Density-matrix bounds for formyl fluoride (CHOF) as the C–O bond stretches, (8e, 7o)

The model geometry is planar Cs, with these bond lengths in Å: C–F 1.33; C–O 1.18; C–H 1.11. Angles: O–C–F 123°, H–C–F 110°. From there C–O is set to r = 1.18, 1.4, 1.7, 2, 2.4 and 2.9 Å, the pieces moving rigidly. At each point H is the Coulomb Hamiltonian of 8 electrons in the 7 natural orbitals of a ¹A′ CASSCF/cc-pVDZ solution, with 8 inner orbitals (8 a′) kept full. This finite model is defined by its integrals in double precision, and its lower bounds say nothing about the continuum.

Orbitals at 1.18 Å (Cs labels; main atomic weights):
1 (a″): F 2pπ
2 (a′): σ(C–O, C–H); O 2p 41%, C 2s 30%
3 (a′): σ(C–O, C–H); C 2p 42%, H 1s 28%
4 (a″): π(C–O); O 2p 65%, C 2p 33%
5 (a″): π*(C–O); C 2p 60%, O 2p 33%
6 (a′): σ*(C–O, C–H); C 2s 43%, H 1s 27%
7 (a′): σ*(C–O, C–H); C 2p 42%, H 1s 25%, non-valence 11%

E(r) is H's lowest singlet eigenvalue, in millihartree (mEh) from −212.760 hartree. The correlation energy will mean its depth below the restricted Hartree–Fock solution of H that is reached from Φ, the closed-shell determinant of these orbitals with most weight in that state. How do the lower bounds hold up along this path, and do MP2 or coupled cluster fall below them?

Energy bounds are rounded outwards (lower ones down, upper ones up), and MP2, CCSD and CCSD(T) energies towards E. The bounds' gaps, and the percentages that follow, come from the printed numbers.

⟨H⟩ is linear in the one- and two-electron density matrices (the moments), so its minimum under conditions that every state obeys is a lower bound, here certified in interval arithmetic. The minimizing moments are called the optimum. With annihilators a, occupations n = a†a and their total N, ⟨B†B⟩ ≥ 0 for any linear combination B of monomials aa (D), a†a† (Q) or a†a (G). For aaa (T1) or a†aa (T2), the three-electron terms cancel in ⟨B†B + BB†⟩ ≥ 0. The moments are spin-invariant, and obey the sum rules ⟨X(N − 8)⟩ = ⟨XS_z⟩ = 0 for X = 1 or a†a.

Full CI gives the trial state Ψ (¹A′), which is numerically exact, so the gaps below are the lower bounds' own slack.
r | natural occupations | weight of Φ | correlation energy | E ≤
1.18 Å | 2.00 1.98 1.98 1.94 0.06 0.02 0.02 | 0.95 | 90.4 | −90.740
1.4 Å | 2.00 1.98 1.96 1.89 0.11 0.04 0.02 | 0.92 | 121 | −44.729
1.7 Å | 2.00 1.98 1.90 1.78 0.23 0.11 0.02 | 0.84 | 159 | 60.828
2 Å | 2.00 1.98 1.76 1.55 0.45 0.25 0.02 | 0.68 | 157 | 135.52
2.4 Å | 2.00 1.98 1.45 1.20 0.80 0.55 0.02 | 0.41 | 149 | 176.020
2.9 Å | 2.00 1.98 1.19 1.05 0.95 0.81 0.02 | 0.26 | 153 | 186.406

Lower bounds, with each gap as a share of the correlation energy:
r | DQ | DQG | DQG+T1 | DQG+T1+T2
1.18 Å | −313 (246%) | −96.78 (6.7%) | −92.065 (1.5%) | −90.918 (0.20%)
1.4 Å | −374 (272%) | −53.99 (7.7%) | −47.61 (2.4%) | −45.329 (0.50%)
1.7 Å | −451 (322%) | 45.25 (9.8%) | 54.86 (3.8%) | 58.885 (1.2%)
2 Å | −541 (431%) | 118.51 (11%) | 128.41 (4.5%) | 132.46 (1.9%)
2.4 Å | −642 (549%) | 165.06 (7.4%) | 172.20 (2.6%) | 174.678 (0.90%)
2.9 Å | −730 (599%) | 180.76 (3.7%) | 185.265 (0.75%) | 186.192 (0.14%)
mean seconds | 0.08 | 0.2 | 0.3 | 2.1

Next is the DQG optimum, uncertified. An eigenvalue is the least value of a condition's mean square over B with coefficients of norm 1 (– if above −10⁻⁵).
r | DQG gap | largest difference from Ψ's occupations | T1 eigenvalue | T2 eigenvalue | gap closed by T1
1.18 Å | 6.04 | 0.0059 | −0.0044 | −0.0058 | 78%
1.4 Å | 9.261 | 0.011 | −0.0066 | −0.0090 | 69%
1.7 Å | 15.578 | 0.016 | −0.016 | −0.026 | 62%
2 Å | 17.01 | 0.072 | −0.028 | −0.048 | 58%
2.4 Å | 10.96 | 0.056 | −0.044 | −0.074 | 65%
2.9 Å | 5.646 | 0.061 | −0.060 | −0.10 | 80%

At 1.18 Å, Ψ has the leading weights |2222000⟩ 0.952, |2220200⟩ 0.022, |2121110⟩ 0.0051 (digits are occupations of that point's natural orbitals, in order). The DQG optimum violates T1, for example on orbitals 3 [σ(C–O, C–H)] and 6, 7 [σ*(C–O, C–H)]. For B = a₇↑a₆↑a₃↑ (braces are anticommutators), {B†, B} = n₃↑n₆↑n₇↑ + (1−n₃↑)(1−n₆↑)(1−n₇↑) = 1 − n₃↑ − n₆↑ − n₇↑ + n₃↑n₆↑ + n₃↑n₇↑ + n₆↑n₇↑ has the mean 0.0002 in Ψ, but −0.0012 in that optimum. Alone, this inequality gives E ≥ −96.58, closing 3.3% of the gap.

That optimum also violates T2, for example on orbitals 2, 3 [σ(C–O, C–H)], 5 [π*(C–O)] and 6, 7 [σ*(C–O, C–H)]. Take B₁ = a†₅↓a₇↑a₂↑ and B₂ = a†₅↓a₆↑a₃↑.
rounded mean of | Ψ | DQG
{B₁†, B₁} = n₂↑(1−n₅↓)n₇↑ + (1−n₂↑)n₅↓(1−n₇↑) = n₅↓ − n₂↑n₅↓ + n₂↑n₇↑ − n₅↓n₇↑ | 0.0069 | 0.0088
{B₂†, B₂} = n₃↑(1−n₅↓)n₆↑ + (1−n₃↑)n₅↓(1−n₆↑) | 0.0053 | 0.0027
{B₁†, B₂} = [(1−n₅↓) + n₅↓]a†₂↑a†₇↑a₆↑a₃↑ = a†₂↑a†₇↑a₆↑a₃↑ | −0.0056 | −0.0060
In the last column the cross term's size exceeds the Cauchy–Schwarz limit √(0.0088×0.0027) = 0.0049. For B = B₁ + 2B₂, ⟨B†B + BB†⟩ = 0.0088 + 4×0.0027 − 4×0.0060 = −0.0044, against 0.0057 in Ψ. Alone, this 2×2 block gives E ≥ −96.65, closing 2.2% of the gap.

At 2 Å, where the DQG gap is largest in mEh, Ψ has the leading weights |2222000⟩ 0.678, |2220200⟩ 0.149, |2211110⟩ 0.071. The DQG optimum violates T1, for example on orbitals 3 [σ(C–O)], 4 [π(C–O)], 5 [π*(C–O)] and 6 [σ*(C–O)]. Take B₁ = a₆↑a₃↓a₃↑ and B₂ = a₅↓a₄↑a₃↑.
rounded mean of | Ψ | DQG
{B₁†, B₁} = n₃↑n₃↓n₆↑ + (1−n₃↑)(1−n₃↓)(1−n₆↑) = 1 − n₃↑ − n₃↓ − n₆↑ + n₃↑n₃↓ + n₃↑n₆↑ + n₃↓n₆↑ | 0.004 | 0.001
{B₂†, B₂} = n₃↑n₄↑n₅↓ + (1−n₃↑)(1−n₄↑)(1−n₅↓) | 0.002 | −0.004
{B₁†, B₂} = [n₃↑ + (1−n₃↑)]a†₃↓a†₆↑a₅↓a₄↑ = a†₃↓a†₆↑a₅↓a₄↑ | 0.000 | −0.012
The last column's −0.004 for B₂ is already impossible, and the cross term makes it worse. For B = B₁ + B₂, ⟨B†B + BB†⟩ = 0.001 − 0.004 − 2×0.012 = −0.027, against 0.006 in Ψ. Alone, this 2×2 block gives E ≥ 119.50, closing 5.8% of the gap.

That optimum also violates T2, for example on orbitals 3 [σ(C–O)], 5 [π*(C–O)] and 6 [σ*(C–O)]. Take B₁ = a†₃↓a₆↑a₃↑ and B₂ = a†₅↓a₆↑a₅↑.
rounded mean of | Ψ | DQG
{B₁†, B₁} = n₃↑(1−n₃↓)n₆↑ + (1−n₃↑)n₃↓(1−n₆↑) = n₃↓ − n₃↑n₃↓ + n₃↑n₆↑ − n₃↓n₆↑ | 0.035 | 0.015
{B₂†, B₂} = n₅↑(1−n₅↓)n₆↑ + (1−n₅↑)n₅↓(1−n₆↑) | 0.003 | −0.003
{B₁†, B₂} = [n₆↑ + (1−n₆↑)]a†₃↑a†₅↓a₅↑a₃↓ = a†₃↑a†₅↓a₅↑a₃↓ | 0.001 | 0.017
The last column's −0.003 for B₂ is already impossible, and the cross term makes it worse. For B = B₁ − B₂, ⟨B†B + BB†⟩ = 0.015 − 0.003 − 2×0.017 = −0.022, against 0.036 in Ψ. Alone, this 2×2 block gives E ≥ 119.04, closing 3.1% of the gap.

At 2.9 Å, Ψ has the leading weights |2222000⟩ 0.256, |2211110⟩ 0.228, |2220200⟩ 0.218. The DQG optimum violates T1, for example on orbitals 3 [σ(C–O)], 4 [π(C–O)], 5 [π*(C–O)] and 6 [σ*(C–O)]. Take B₁ = a₆↑a₄↓a₄↑ and B₂ = a₅↑a₄↑a₃↓.
rounded mean of | Ψ | DQG
{B₁†, B₁} = n₄↑n₄↓n₆↑ + (1−n₄↑)(1−n₄↓)(1−n₆↑) = 1 − n₄↑ − n₄↓ − n₆↑ + n₄↑n₄↓ + n₄↑n₆↑ + n₄↓n₆↑ | 0.371 | 0.471
{B₂†, B₂} = n₃↓n₄↑n₅↑ + (1−n₃↓)(1−n₄↑)(1−n₅↑) | 0.155 | 0.022
{B₁†, B₂} = −[n₄↑ + (1−n₄↑)]a†₄↓a†₆↑a₅↑a₃↓ = −a†₄↓a†₆↑a₅↑a₃↓ | −0.237 | −0.171
In the last column the cross term's size exceeds the Cauchy–Schwarz limit √(0.471×0.022) = 0.102. For B = B₁ + 2B₂, ⟨B†B + BB†⟩ = 0.471 + 4×0.022 − 4×0.171 = −0.125, against 0.043 in Ψ. Alone, this 2×2 block gives E ≥ 181.01, closing 4.4% of the gap.

MP2, CCSD (iterated from the CISD amplitudes) and CCSD(T) are floating-point values for the same H, on the restricted Hartree–Fock solution that Φ relaxes to. A value below a lower bound is marked with the first rung that shows it. A – means that the method was not run, the reference being too poor, or did not converge. A ? means that the printed bounds do not decide. Unmarked values lie above E.
r | HOMO–LUMO gap (hartree) | MP2 | CCSD | CCSD(T)
1.18 Å | 0.86 | −72.3 | −90.14 | −90.47
1.4 Å | 0.65 | −22.2 | −42.6 | −43.83
1.7 Å | 0.50 | 120.8 | 70.7 | 60.10 ?
2 Å | 0.50 | 253.3 | 151.1 | 125.6 < DQG+T1
2.4 Å | 0.51 | 300.4 | – | –
2.9 Å | 0.50 | 317.9 | – | –
CCSD(T) is below this H's exact energy at 2 Å, by at least 132.46 − 125.6 = 6.86 mEh (4.4% of the correlation energy).

One point's lower bound and another's upper bound enclose E(2.9 Å) − E(1.18 Å), which the trial energies put at 277.146.
conditions | at least | at most | width over that
DQG | 180.76 − (−90.740) = 271.5 | 186.406 − (−96.78) = 283.186 | 4.2%
DQG+T1 | 185.265 − (−90.740) = 276.005 | 186.406 − (−92.065) = 278.471 | 0.89%
DQG+T1+T2 | 186.192 − (−90.740) = 276.932 | 186.406 − (−90.918) = 277.324 | 0.14%
DQG proves that 1.18 Å is the lowest of these points in this orbital space, whereas DQ cannot rule out 1.4 Å, 1.7 Å, 2 Å, 2.4 Å or 2.9 Å.